Weighted clusters for the spin-1/2 XXZ model on the orthorhombic lattice, J = (0.3, 1, 0.6), Δ = 2

Spins 1/2 sit on the infinite orthorhombic lattice (a simple cubic lattice with one coupling for each axis). Its 3D cell has one site (A), and A(1,0,0) is A shifted by (1,0,0) cells. Each cell's three bonds form three symmetry classes:
class 1, J₁ = 0.3: A–A(1,0,0) (making chains)
class 2, J₂ = 1: A–A(0,1,0) (making chains)
class 3, J₃ = 0.6: A–A(0,0,1) (making chains)
H = Σ J (SˣᵢSˣⱼ + SʸᵢSʸⱼ + Δ SᶻᵢSᶻⱼ) counts each bond once, with Δ = 2 and ħ = 1. Bound the ground-state energy per site, e.

Bounds are rounded outwards (lower ones down, upper ones up). Unless stated otherwise, gaps and percentages come from the printed numbers.

Let t₁, t₂, t₃ be the means of ⟨SˣSˣ + SʸSʸ⟩ over each class and z₁, z₂, z₃ those of ⟨SᶻSᶻ⟩ over each class. Then e = 0.3 t₁ + t₂ + 0.6 t₃ + 0.6 z₁ + 2z₂ + 1.2 z₃. One bond splits by its total Sᶻ, with levels −0.3, 0, 0.15 in class 1; −1, 0, 0.5 in class 2; −0.6, 0, 0.3 in class 3. Term by term, e ≥ −0.3 − 1 − 0.6 = −1.9000.

Any state bounds e from above. These repeat a unit along the given cell vectors, perhaps with commuting or disjoint gates on top, so that interval arithmetic can evaluate them on the infinite lattice.
optimized unit | repeated by | e ≤
two unentangled spins | (1,1,0) (1,0,1) (0,1,1) | −0.95 + 10⁻⁶
two spins with 6 commuting gates exp(−iθSᶻSᶻ), one a bond, in local axes | (1,1,0) (1,0,1) (0,1,1) | −1.0096
one 16-site cluster | (2,−1,−1) (1,2,1) (0,2,−2) | −0.9948
one 14-site cluster joined by two 4-site and one 3-site gate | (2,1,−1) (1,−1,2) (1,−2,−1) | −1.0075

For Anderson's cluster bound, spread one cell's total couplings, 0.3 for t₁, 1 for t₂, 0.6 for t₃, 0.6 for z₁, 2 for z₂ and 1.2 for z₃, over the matching terms in a cluster, to make an operator W. Averaged over its symmetry copies, ⟨W⟩ = e in the ground state, so e ≥ λ for its lowest eigenvalue λ. The weights can be tuned, and other terms added with weights that cancel over equivalent places, since neither changes that average. These are five of 37 clusters tried with tuned weights, each the best trade-off of bound and simplicity in its size range, except IV, picked as a weaker contrast:
I, A with its six neighbours: A, A(0,0,1), A(0,0,−1), A(0,1,0), A(0,−1,0), A(1,0,0), A(−1,0,0)
II, A with its six neighbours and two further sites: A, A(−1,0,0), A(0,0,1), A(0,0,−1), A(1,0,0), A(0,1,0), A(0,−1,0), A(−1,1,0), A(−1,−1,0)
III, a class-2 bond with its ten neighbours: A, A(0,1,0), A(0,−1,0), A(0,2,0), A(0,0,1), A(0,0,−1), A(0,1,1), A(0,1,−1), A(1,0,0), A(−1,0,0), A(1,1,0), A(−1,1,0)
IV, a class-1 bond with its ten neighbours: A, A(1,0,0), A(−1,0,0), A(2,0,0), A(0,0,1), A(0,0,−1), A(1,0,1), A(1,0,−1), A(0,1,0), A(0,−1,0), A(1,1,0), A(1,−1,0)
V, a class-2 bond with its ten neighbours and two further sites: A, A(0,1,0), A(0,−1,0), A(0,2,0), A(0,−2,0), A(0,3,0), A(0,0,1), A(0,0,−1), A(0,1,1), A(0,1,−1), A(1,0,0), A(−1,0,0), A(1,1,0), A(−1,1,0)

The table has certified lower bounds on e, with the number of free weights in brackets. The gap is from a row's best bound to the best trial state's energy, relative to that energy's magnitude, 1.0096.
cluster | sites | bonds by class | equal weights | tuned weights | added pair terms | added four-site terms | gap | seconds
I | 7 | 2+2+2 | −1.0648 | none free | none free | none free | 5.5% | 0.2
II | 9 | 4+4+2 | −1.0986 | −1.0449 (6) | −1.0315 (14) | −1.0298 (98) | 2.0% | 2
III | 12 | 4+7+4 | −1.1078 | −1.0202 (6) | −1.0186 (10) | not run | 0.89% | 3
IV | 12 | 7+4+4 | −1.0697 | −1.0237 (6) | −1.0230 (10) | not run | 1.3% | 2
V | 14 | 4+9+4 | −1.1193 | −1.0185 (8) | −1.0168 (20) | not run | 0.71% | 12
On V, tuned weights close 92% of the gap from −1.1193 and added pair terms 1.5%.

Number the sites of III from 1 to 12. Each row's terms share its weight evenly.
for | terms | equal weight | mean in a ground state of that W | tuned weight
t₁ | 1–9, 1–10, 2–11, 2–12 | 0.3 | −0.045 | 0.3
t₂ | 1–2 | 1/7 | −0.082 | 0.19
t₂ | 1–3, 2–4 | 2/7 | −0.161 | 0.65
t₂ | 5–7, 6–8 | 2/7 | −0.250 | 0.11
t₂ | 9–11, 10–12 | 2/7 | −0.376 | 0.05
t₃ | 1–5, 1–6, 2–7, 2–8 | 0.6 | −0.109 | 0.6
z₁ | 1–9, 1–10, 2–11, 2–12 | 0.6 | −0.149 | 0.6
z₂ | 1–2 | 2/7 | −0.200 | 2.42
z₂ | 1–3, 2–4 | 4/7 | −0.229 | 0.21
z₂ | 5–7, 6–8 | 4/7 | −0.237 | −0.4
z₂ | 9–11, 10–12 | 4/7 | −0.247 | −0.23
z₃ | 1–5, 1–6, 2–7, 2–8 | 1.2 | −0.198 | 1.2
Equal weights let t₂ be −0.376 on 9–11 but −0.082 on the equivalent 1–2. Tuning gives these two terms the weights 0.025 and 0.19, and both means become −0.109 in a mixture of the tuned W's lowest states. For total Sᶻ = 0, 1, 2, 3, 4, W's lowest levels are −1.0202, −1.0125, −1.0074, −0.9978, −0.9800, and no other sector goes below the least of them. With these rounded weights, interval Cholesky factorization proves W ≥ −1.0202, so e ≥ −1.0202.

That optimum still tells apart operators that the lattice makes equivalent. Added terms equalize the sets (a) and (b) in turn, each the best of up to four tried, using two of the four further free weights.
set | added terms | mean just before its turn | weight
(a) | Sᶻ₁Sᶻ₁₁, Sᶻ₂Sᶻ₉, Sᶻ₂Sᶻ₁₀, Sᶻ₁Sᶻ₁₂ | 0.218 | −0.5724
(a) | Sᶻ₃Sᶻ₉, Sᶻ₄Sᶻ₁₁, Sᶻ₃Sᶻ₁₀, Sᶻ₄Sᶻ₁₂ | 0.222 | 0.5724
(b) | Sᶻ₁Sᶻ₇, Sᶻ₁Sᶻ₈, Sᶻ₂Sᶻ₅, Sᶻ₂Sᶻ₆ | 0.220 | −0.5172
(b) | Sᶻ₃Sᶻ₅, Sᶻ₃Sᶻ₆, Sᶻ₄Sᶻ₇, Sᶻ₄Sᶻ₈ | 0.222 | 0.5172
The twelve earlier weights are now 0.3, 0.4185, 0.4219, 0.1083, 0.0513, 0.6, 0.6, 1.3065, 1.3423, −0.419, −0.2298, 1.2. With this rounding, W ≥ −1.0189, so e ≥ −1.0189, a gain of 0.0013. With unrounded weights, the two steps bring 68% and 32% of the gain. The table's −1.0186 comes from a separate certificate, with all ten free weights tuned to seven decimals.

The best lower bound is the table's entry for V with added pair terms, whose certificate isn't printed. So −1.0168 ≤ e ≤ −1.0096, which is 0.0596 to 0.0668 below the unentangled state's −0.95. Quantum Monte Carlo on 1000 sites at temperature 1/40 gives an uncertified −1.0119 ± 0.0001, 68% of the way from the lower bound to the upper.
uncertified mean | optimum of cluster V | best trial state | difference × coefficient in e
t₁ | −0.0328 | −0.0197 | 0.0039
t₂ | −0.0997 | −0.0833 | 0.0164
t₃ | −0.0598 | −0.0430 | 0.0101
z₁ | −0.2235 | −0.2315 | −0.0048
z₂ | −0.2327 | −0.2381 | −0.0108
z₃ | −0.2265 | −0.2330 | −0.0078
The last column adds up to 0.0070, which differs from cluster V's gap of 0.0072 owing to rounding.

Retuning cluster III, without added terms, at other values of Δ gives these bounds, beside some of its uncertified means:
Δ | e ≥ | z₁ | z₂ | z₃
0.5 | −0.5839 | −0.02 | −0.08 | −0.05
1 | −0.6640 | −0.08 | −0.14 | −0.10
1.5 | −0.8162 | −0.18 | −0.21 | −0.19
2.5 | −1.2412 | −0.23 | −0.24 | −0.23
3 | −1.4686 | −0.24 | −0.24 | −0.24
4 | −1.9320 | −0.24 | −0.25 | −0.24
Used as a trial state at another Δ, the original ground state has energy e + (0.3 z₁ + z₂ + 0.6 z₃)(Δ − 2), which can't be below that row's bound. Since e ≤ −1.0096, Δ = 3 gives 0.3 z₁ + z₂ + 0.6 z₃ ≥ (−1.4686 + 1.0096)/1 ≥ −0.459 and Δ = 1.5 gives 0.3 z₁ + z₂ + 0.6 z₃ ≤ (−0.8162 + 1.0096)/(−0.5) ≤ −0.386.